Closing an energy window from both sides: 8 electrons in 7 orbitals of the singlet [CH]SCl with its S–C–H angle at 120°

The singlet CHClS (SMILES [CH]SCl), with its S–C–H angle set to 120°. Bond lengths in Å: C–S 1.54; S–Cl 2.18; C–H 1.07. We keep 8 electrons in 7 localized RHF/cc-pVDZ orbitals, and freeze the other 32. Filled in the mean field: 1 = σ(C–H), 2 = σ(S–Cl), 3 = π(C–S), 4 = sp(C). Empty: 5 = π*(C–S), 6 = σ*(C–S–Cl), 7 = σ*(C–H).

H = Σ h_pq E_pq + ½ Σ (pq|rs)(E_pq E_rs − δ_qr E_ps), where E_pq = a_p†a_q + b_p†b_q, and a and b annihilate up and down electrons. Our bounds are for this finite model, defined by these rounded integrals, with h_pq = h_qp, (pq|rs) = (qp|rs) = (rs|pq) and all others zero. Repulsion integrals under 12 were replaced by their mean field. All energies are in millihartree.
h11 = −3295, h22 = −2634, h33 = −2814, h44 = −2977, h55 = −2807, h66 = −2335, h77 = −2344, h14 = −66, h16 = 41, h17 = −277, h24 = 141, h26 = −283, h27 = −11, h35 = −212, h46 = −150, h47 = −30, h67 = −36
(11|11) = 700, (11|22) = 206, (11|33) = 307, (11|44) = 415, (11|55) = 452, (11|66) = 259, (11|77) = 640, (22|22) = 527, (22|33) = 299, (22|44) = 218, (22|55) = 243, (22|66) = 393, (22|77) = 198, (33|33) = 437, (33|44) = 343, (33|55) = 386, (33|66) = 350, (33|77) = 296, (44|44) = 560, (44|55) = 465, (44|66) = 316, (44|77) = 417, (55|55) = 506, (55|66) = 317, (55|77) = 437, (66|66) = 391, (66|77) = 255, (77|77) = 643
(14|14) = 25, (15|15) = 35, (17|17) = 151, (26|26) = 94, (34|34) = 16, (35|35) = 91, (36|36) = 13, (45|45) = 49, (46|46) = 65, (47|47) = 27, (57|57) = 25
(11|12) = −19, (11|14) = 27, (11|16) = −54, (11|26) = 37, (11|27) = 12, (11|35) = 102, (11|46) = 65, (11|47) = 36, (11|67) = −14, (22|14) = −16, (22|16) = 13, (22|26) = −43, (22|27) = −12, (22|35) = −50, (22|46) = −60, (33|14) = −15, (33|17) = 49, (33|24) = −29, (33|26) = 74, (33|35) = −32, (33|47) = −14, (44|14) = 17, (44|17) = 100, (44|26) = 52, (44|35) = 89, (44|46) = 111, (44|67) = −21, (55|14) = 16, (55|16) = −17, (55|17) = 101, (55|24) = −13, (55|26) = 56, (55|35) = 81, (55|46) = 68, (55|67) = −21, (66|14) = −15, (66|16) = 12, (66|17) = 39, (66|24) = −13, (66|26) = 25, (66|35) = −32, (66|46) = −23, (66|47) = −14, (77|12) = −17, (77|14) = 21, (77|16) = −47, (77|17) = −14, (77|26) = 35, (77|27) = 14, (77|35) = 99, (77|46) = 71, (77|47) = 30, (77|67) = −13
(13|15) = 16, (14|17) = 13, (14|35) = 15, (14|46) = 14, (14|47) = 21, (15|45) = 24, (15|57) = 26, (16|35) = −17, (17|35) = 33, (17|46) = 29, (17|67) = −19, (24|26) = −28, (26|35) = −15, (34|45) = 22, (35|46) = 53, (45|56) = 14, (45|57) = 19

We want a narrow window on the energy E of the lowest singlet. Is the lower bound or the trial state more at fault? The variational 2-RDM (two-electron reduced density matrix) lower bound, or bootstrap, is a semidefinite program. Its unknowns are the one- and two-body moments (expectation values), and it minimizes ⟨H⟩ under conditions that the true state meets. The moments that it finds, the minimizer, need not be those of any state. They can be taken real, and averaged over spin rotations and the changes of orbitals' signs that leave H unchanged. We start with the sum rules ⟨N⟩ = 8, ⟨E_pq N⟩ = 8⟨E_pq⟩ and ⟨S²⟩ = 0, and with ⟨O†O⟩ ≥ 0 for every O that removes two electrons (the P condition), adds two (Q) or moves one (G). At each step we try further conditions, going on to larger ones, up to a limit, if none gains much. We shortlist them by their results, and from that list keep the cheapest that gains at least three quarters as much as the best. We then try some larger trial states, and take the smallest that would gain more than that condition did. As if full CI were out of reach, we allow at most 416 coefficients.

For orbital 1, say, α1 = a1†a1, β1 = b1†b1, α1′ = 1 − α1, n1 = E11, m1 = 2 − n1, S1 is its spin, and z1 and s1 project on zero and single occupation. A configuration lists the number of electrons in each orbital. The upper bound comes from a cheap configuration-interaction (CI) trial state, here CI in the configurations 2222000, 2211110, 0222002, 2202200, 2022020, 2220200, 2220020, 1212101 and 1221011, at −14196.645. Its main configurations, with their weights rounded down, are 2222000 95.7%, 2211110 1.2%, 2202200 0.76%, 2220200 0.62%, 0222002 0.62%, 2022020 0.62%. We start from the minimizer's likeliest configuration, and add others, now and later, in order of their gains in perturbation theory. Numbers are computed in floating point unless they are called proved. Proved bounds are rounded outwards. Unproved energies and gains can be off by 1 in their last digit, as we round them so that they add up. Working uses the printed numbers, an expectation value given without working uses the unrounded moments, and a 0 may be a small number rounded.

Step 1. P, Q and G give −14217.599, which leaves a gap of 20.954. We show a few of the moments, rounded, in units of 10⁻⁴. We mostly pick ones that differ a lot from the trial state's, or that a test below depends on.
moment | meaning | trial state | minimizer
m3 | holes in π(C–S) | 291 | 743
n5 | electrons in π*(C–S) | 417 | 887
m1n7 | holes in σ(C–H) times electrons in σ*(C–H) | 266 | 430
m4n7 | holes in sp(C) times electrons in σ*(C–H) | 7 | 261
E53 | an electron from π(C–S) to π*(C–S) | 0 | 1317
E13E43 | electrons from π(C–S) to σ(C–H) and from π(C–S) to sp(C) | 0 | 115
E53E64 | electrons from π(C–S) to π*(C–S) and from sp(C) to σ*(C–S–Cl) | −2205 | −2930
Against the trial state, the minimizer changes the terms of H that move no electrons by +41.18. Among the others, it saves most on moving an electron from π(C–S) to π*(C–S) (−11.49), then two electrons from π(C–S) and sp(C) to π*(C–S) and σ*(C–S–Cl) (−7.69), then an electron from sp(C) to σ*(C–S–Cl) (−7.30).
With K = n5 + n6 + n7 electrons excited, ⟨K(K − 1)⟩/⟨K⟩ would be 1 for double excitations alone. It is 1.00 in the trial state and 1.81 in the minimizer, whose excitations come in larger bunches.

Erdahl's T1 condition is ⟨O†O + OO†⟩ ≥ 0 for any sum O of products of three annihilators. The three-body terms cancel. T2 is like T1, but for products of a creator followed by two annihilators. The negative eigenvalues of the whole T1 matrix, over spin orbitals, add up to −2282 in those units, with most weight on products of the orbitals 157 (9%), 147 (8%), 456 (5%) and 137 (4%). Those of T2 add up to −13588, led by 5†17 (2%), 1†15 (2%), 3†17 (2%) and 6†17 (2%).

To find the numbered tests, we scan thousands of simple inequalities at the minimizer, and pick a few that it breaks, favouring short ones with a large estimated gain.

(1) This tests the amplitude for moving two electrons from π(C–S) to σ(C–H) and sp(C) with the T1 operators u = a1b4a7, v = b1a4a7 and w = a3b3a7, writing (u,v) for ⟨u†v + vu†⟩.
(u,u) = ⟨α1β4α7 + α1′β4′α7′⟩ = ⟨α7 + α1′β4′ − α1′α7 − β4′α7⟩ = 114 + 50 − 110 − 61 = −7, which is already impossible
(v,v) = ⟨β1α4α7 + β1′α4′α7′⟩ = ⟨α7 + β1′α4′ − β1′α7 − α4′α7⟩ = 114 + 50 − 105 − 69 = −10, which is already impossible
(w,w) = ⟨α3β3α7 + α3′β3′α7′⟩ = ⟨α7 + α3′β3′ − α3′α7 − β3′α7⟩ = 114 + 169 − 45 − 48 = 190
(u,v) = ⟨−a1†b4†b1a4⟩ = 5
(u,w) = ⟨a1†b4†b3a3⟩ = 58
(v,w) = ⟨−a4†b1†b3a3⟩ = −58
For O = 2u − 2v − w, (O,O) = 4(−7) + 4(−10) + 190 − 8(5) − 4(58) + 4(−58) = −382, which is impossible. The trial state gives 175. Mixing in 382/557 ≈ 69% of the trial state would repair it, so alone it can close at most that much of the gap.

(2) X = α1′ + α4′ − α7 takes integer values, so X(X − 1) ≥ 0.
⟨½X(X − 1)⟩ = ⟨α7 + α1′α4′ − α1′α7 − α4′α7⟩ = 114 + 54 − 110 − 69 = −11, which is impossible. The trial state gives 0.

Braces limit O to some orbitals. Three sets in braces give the orbitals for each of O's three factors. Doublet or quartet limits O to that spin. We can ask that a few orbitals have a positive reduced density matrix, with only the electron numbers and spins that the other orbitals can complete. Its higher moments are new unknowns, shared with any other condition on those orbitals.
A condition's cost is its number of Lagrange multipliers: one for an equation or inequality, and r(r + 1)/2 for each spin block with r rows, which makes 3724 for P, Q and G. Its least eigenvalue is that of its matrix at the current minimizer, in the moments' units, with a row for each distinct product of operators. Its gain is the rise in the bound when we add it and solve again. A density matrix has a row for each allowed state. Higher moments are chosen to make the least eigenvalue as large as possible, even where kept conditions share them.
To search for good orbitals for a type of condition, we estimate the gains of many choices, solve with up to three of the most promising, and list the best. Other candidates may just take the orbitals of a numbered test. In all we solve with 12 conditions, and list 6.
condition | cost | least eigenvalue | gain
(1) alone | 1 | – | 0.404
(1) with any coefficients | 6 | −42 | 0.415
density matrix of {1,4,7} | 105 | −3.7 | 1.802
doublet T1 on {1,7}{5,7}{3,4,5,7} | 210 | −55 | 1.381
T2 on {1,4,7}†{1}{4,6,7} | 216 | −21 | 0.718
T1 on {1,4,6,7} | 220 | −48 | 1.659
We keep the density matrix of {1,4,7}, and the gap falls to 19.152.

We can also lower the upper bound. The trial state has 12 coefficients, one for each spin-adapted configuration, and we try some with more.
trial state | coefficients | fall in energy
the same CI with 1212110 and 2212100 added | 15 | 2.759
CI with no singly occupied orbital (DOCI) | 35 | −10.590
multireference CISD (up to two electrons moved from 2222000 or 2211110) | 254 | 10.403
CISDT (up to three electrons moved from 2222000) | 255 | 9.480
We move to the same CI with 1212110 and 2212100 added, at −14199.404, and the gap falls to 16.393.

Step 2.
moment | meaning | trial state | minimizer
m3 | holes in π(C–S) | 388 | 735
n6 | electrons in σ*(C–S–Cl) | 331 | 706
z3 | π(C–S) empty | 91 | 174
m1m3 | holes in σ(C–H) times holes in π(C–S) | 24 | 284
E53 | an electron from π(C–S) to π*(C–S) | 712 | 1324
⟨K(K − 1)⟩/⟨K⟩ is 1.66, against 0.97 in the trial state.

The negative eigenvalues of T1 add up to −1992, led by 157 (14%), 147 (6%), 345 (4%) and 346 (4%). Those of T2 add up to −10910, led by 3†17 (3%), 3†15 (3%), 1†15 (2%) and 6†17 (2%).

(3) X = β3′ + α7 − α1′ takes integer values, so X(X − 1) ≥ 0.
⟨½X(X − 1)⟩ = ⟨α1′ − α1′β3′ − α1′α7 + β3′α7⟩ = 122 − 78 − 103 + 43 = −16, which is impossible. The trial state gives 4.1.

(4) W = 5 S3·S5 − 3 S3·S6 vanishes unless π(C–S) has an unpaired electron. If only orbital 5 has one too, W ≥ −15/4, and if only 6 has, W ≥ −¾. If both have, W is ½ in the quartet and −4 or 3 in the doublets. So W ≥ −4 s3.
⟨4 s3 + 5 S3·S5 − 3 S3·S6⟩ = 4(388) + 5(−280) − 3(79) = −85, which is impossible. The trial state gives 28.2. So alone it can close at most 85/113.2 ≈ 75% of the gap.

We solve with 13 conditions, and list 7.
condition | cost | least eigenvalue | gain
(4) alone | 1 | – | 0.032
(3) for every choice of orbitals | 105 | – | 0.053
(4) for every choice of orbitals | 210 | – | 0.032
T1 on {1,4,6,7} | 220 | −30 | 1.016
doublet T2 on {1,2,4,6,7}†{1,6}{3,5} | 820 | −44 | 0.512
T2 on {1,3,4,6}†{7}{1,3,4,5,6} | 1030 | −38 | 0.689
doublet T1 on {1,4,7}{1,5,7}{1,3,4,6,7} | 1035 | −57 | 2.185
We keep doublet T1 on {1,4,7}{1,5,7}{1,3,4,6,7}, and the gap falls to 14.208.

trial state | coefficients | fall in energy
the same CI with 2221010, 1221200, 2210120 and 0222200 added | 19 | 3.854
CI with a fixed number of electrons in each group of orbitals (2 in {1,7}, 2 in {2}, 2 in {3,5}, 2 in {4,6}) | 37 | −6.310
multireference CISD (up to two electrons moved from 2222000 or 2211110) | 254 | 7.644
CISDT (up to three electrons moved from 2222000) | 255 | 6.721
We move to the same CI with 2221010, 1221200, 2210120 and 0222200 added, at −14203.258, and the gap falls to 10.354.

Step 3.
moment | meaning | trial state | minimizer
m3 | holes in π(C–S) | 469 | 712
n5 | electrons in π*(C–S) | 574 | 853
m1n7 | holes in σ(C–H) times electrons in σ*(C–H) | 257 | 344
m2n7 | holes in σ(S–Cl) times electrons in σ*(C–H) | 0 | 148
E53 | an electron from π(C–S) to π*(C–S) | 1126 | 1318
Against the trial state, the minimizer changes the terms of H that move no electrons by +25.27. Among the others, it saves most on moving an electron from π(C–S) to π*(C–S) (−5.55), then a pair from π(C–S) to π*(C–S) (−4.14), then an electron from sp(C) to σ*(C–S–Cl) (−3.24).
⟨K(K − 1)⟩/⟨K⟩ is 1.57, against 0.92 in the trial state.

The negative eigenvalues of T1 add up to −1113, led by 456 (7%), 127 (6%), 455 (6%) and 157 (6%). Those of T2 add up to −7165, led by 3†45 (2%), 6†56 (2%), 6†36 (2%) and 5†36 (2%).

(5) X = α1′ + β2′ − α7 takes integer values, so X(X − 1) ≥ 0.
⟨½X(X − 1)⟩ = ⟨α7 + α1′β2′ − α1′α7 − β2′α7⟩ = 98 + 24 − 91 − 38 = −7, which is impossible. The trial state gives 0.

(6) This tests the amplitude for moving an electron from σ(S–Cl) to σ*(C–H) with the T1 operators u = a1b2a7, v = a1b1a7 and w = a1a7b7.
(u,u) = ⟨α1β2α7 + α1′β2′α7′⟩ = ⟨α7 + α1′β2′ − α1′α7 − β2′α7⟩ = 98 + 24 − 91 − 38 = −7, which is already impossible
(v,v) = ⟨α1β1α7 + α1′β1′α7′⟩ = ⟨α7 + α1′β1′ − α1′α7 − β1′α7⟩ = 98 + 87 − 91 − 81 = 13
(w,w) = ⟨α1α7β7 + α1′α7′β7′⟩ = ⟨α1′ − α1′α7 − α1′β7 + α7β7⟩ = 116 − 91 − 81 + 81 = 25
(u,v) = ⟨−b2†b1α1′ + b2†b1α7⟩ = −(−2) + 3 = 5
(u,w) = ⟨b7†b2α1′ − b7†b2α7⟩ = 7 − (−3) = 10
(v,w) = ⟨b7†b1α1′ − b7†b1α7⟩ = −5 − 1 = −6
For O = 3u − v − w, (O,O) = 9(−7) + 13 + 25 − 6(5) − 6(10) + 2(−6) = −127, which is impossible. The trial state gives 19.7.

We solve with 23 conditions, and list 9. From a long list like this one we also drop some at random, but never the best of all.
condition | cost | least eigenvalue | gain
(5) alone | 1 | – | 0.015
density matrix of {1,2,7} | 105 | −1.2 | 0.113
(5) for every choice of orbitals | 105 | – | 0.015
T1 on {1,4,6,7} | 220 | −7.7 | 0.220
T1 on {2,3,4,5,6} | 875 | −48 | 0.572
doublet T1 on {3,5}{1,2,4,5,6}{1,2,4,5,6} | 1035 | −42 | 0.688
density matrices of {1,4,6,7} and {3,4,5,6} | 1804 | −1.4 | 2.213
T1 on {1,3,4,5,6,7} | 2695 | −49 | 1.281
T2 on {1,3,4,5,6}†{3,4,5}{3,4,5,6} | 3315 | −56 | 0.662
We keep the density matrices of {1,4,6,7} and {3,4,5,6}, and the gap falls to 8.141.

trial state | coefficients | fall in energy
the same CI with 0211112, 2200220, 2201210 and 2121020 added | 24 | 1.512
CISD (up to two electrons moved from 2222000) | 91 | 1.144
multireference CISD (up to two electrons moved from 2222000 or 2211110) | 254 | 3.790
multireference CISD (up to two electrons moved from 2222000, 2211110 or 2202200) | 275 | 4.153
We move to multireference CISD (up to two electrons moved from 2222000 or 2211110), at −14207.048, and the gap falls to 4.351.

Step 4.
moment | meaning | trial state | minimizer
m1n5 | holes in σ(C–H) times electrons in π*(C–S) | 67 | 265
m2n6 | holes in σ(S–Cl) times electrons in σ*(C–S–Cl) | 263 | 329
m2n7 | holes in σ(S–Cl) times electrons in σ*(C–H) | 1 | 70
n5n7 | electrons in π*(C–S) times electrons in σ*(C–H) | 17 | 194
E53 | an electron from π(C–S) to π*(C–S) | 1205 | 1316
⟨K(K − 1)⟩/⟨K⟩ is 1.31, against 0.96 in the trial state.

The negative eigenvalues of T1 add up to −525, led by 267 (17%), 157 (8%), 155 (7%) and 127 (6%). Those of T2 add up to −3425, led by 3†15 (3%), 1†26 (3%), 3†17 (3%) and 5†37 (3%).

(7) This tests a diagonal element of T1 on σ(S–Cl), σ*(C–S–Cl) and σ*(C–H), with u = a2a6a7.
(u,u) = ⟨α2α6α7 + α2′α6′α7′⟩ = ⟨α2′ − α2′α6 − α2′α7 + α6α7⟩ = 85 − 83 − 17 + 9 = −6, which is impossible. The trial state gives 3.5.

T2′ extends T2 by letting each of its two squares add its own single annihilators, on any of the same orbitals, to O. Three-positivity is ⟨O†O⟩ ≥ 0 for every O with terms of degree one and three, with the three-body moments as new unknowns.
We solve with 16 conditions, and list 9.
condition | cost | least eigenvalue | gain
T1 on {2}{6}{7} | 4 | −6.5 | 0.013
density matrix of {2,6,7} | 105 | −0.63 | 0.068
density matrices of {1,2,4}, {1,2,6}, {1,2,7} and {2,4,6} | 420 | −1.6 | 0.370
three-positivity on {2,4,6} | 1094 | −20 | 0.218
T1 on {2,7}{1,5,6}{1,2,3,4,7} | 1271 | −16 | 0.144
T1 on {1,3,4,5,6,7} | 2695 | −26 | 0.374
T2 on {1,2,3,4,7}†{2,4}{1,3,4,6} | 3480 | −20 | 0.092
all of T1 | 6958 | −31 | 1.042
T2′ on {1,3,4,5,6,7}†{3,5,7}{1,3,4,5,7} | 11076 | −49 | 0.785
We keep all of T1, and the gap falls to 3.309.

trial state | coefficients | fall in energy
the same CI with 0202202, 2002220 and 0022022 added | 257 | 0.455
the same CI with 0202202, 2002220, 0022022, 0220202, 0221012, 0220022, 0212102 and 2020220 added | 262 | 0.856
multireference CISD (up to two electrons moved from 2222000, 2211110 or 2202200) | 275 | 0.363
The condition gained more, so the trial state stays.

We stop here, at our limit of four steps.

These four additions cost 9902. Leaving out each addition in turn would lose 0.000, 0.000, 0.756 and 1.042. So doublet T1 on {1,4,7}{1,5,7}{1,3,4,6,7}, for one, could now be dropped. For comparison, with the last trial state, P, Q and G would leave 4.450 with all of T1 at a cost of 6958, or 1.485 with all of T2′ at a cost of 74781.

For the conditions that we kept, the Lagrange multipliers write H as a constant plus terms with nonnegative expectation values (a sum-of-squares certificate, too long to print). Rounding them and the trial state, checking in exact arithmetic and rounding the result outwards proves −14210.358 ≤ E ≤ −14207.048.
Evaluating the certificate in the trial state shows where the remaining gap is, rounded so as to add up: 0.080 in P, 0.400 in Q, 1.692 in G, 0.014 in the density matrix of {1,4,7}, 0.423 in the density matrices of {1,4,6,7} and {3,4,5,6} and 0.700 in all of T1. The other condition has under 0.001. Full CI, which is affordable here, gives −14208.168, so 1.120 of the gap is the trial state's own error.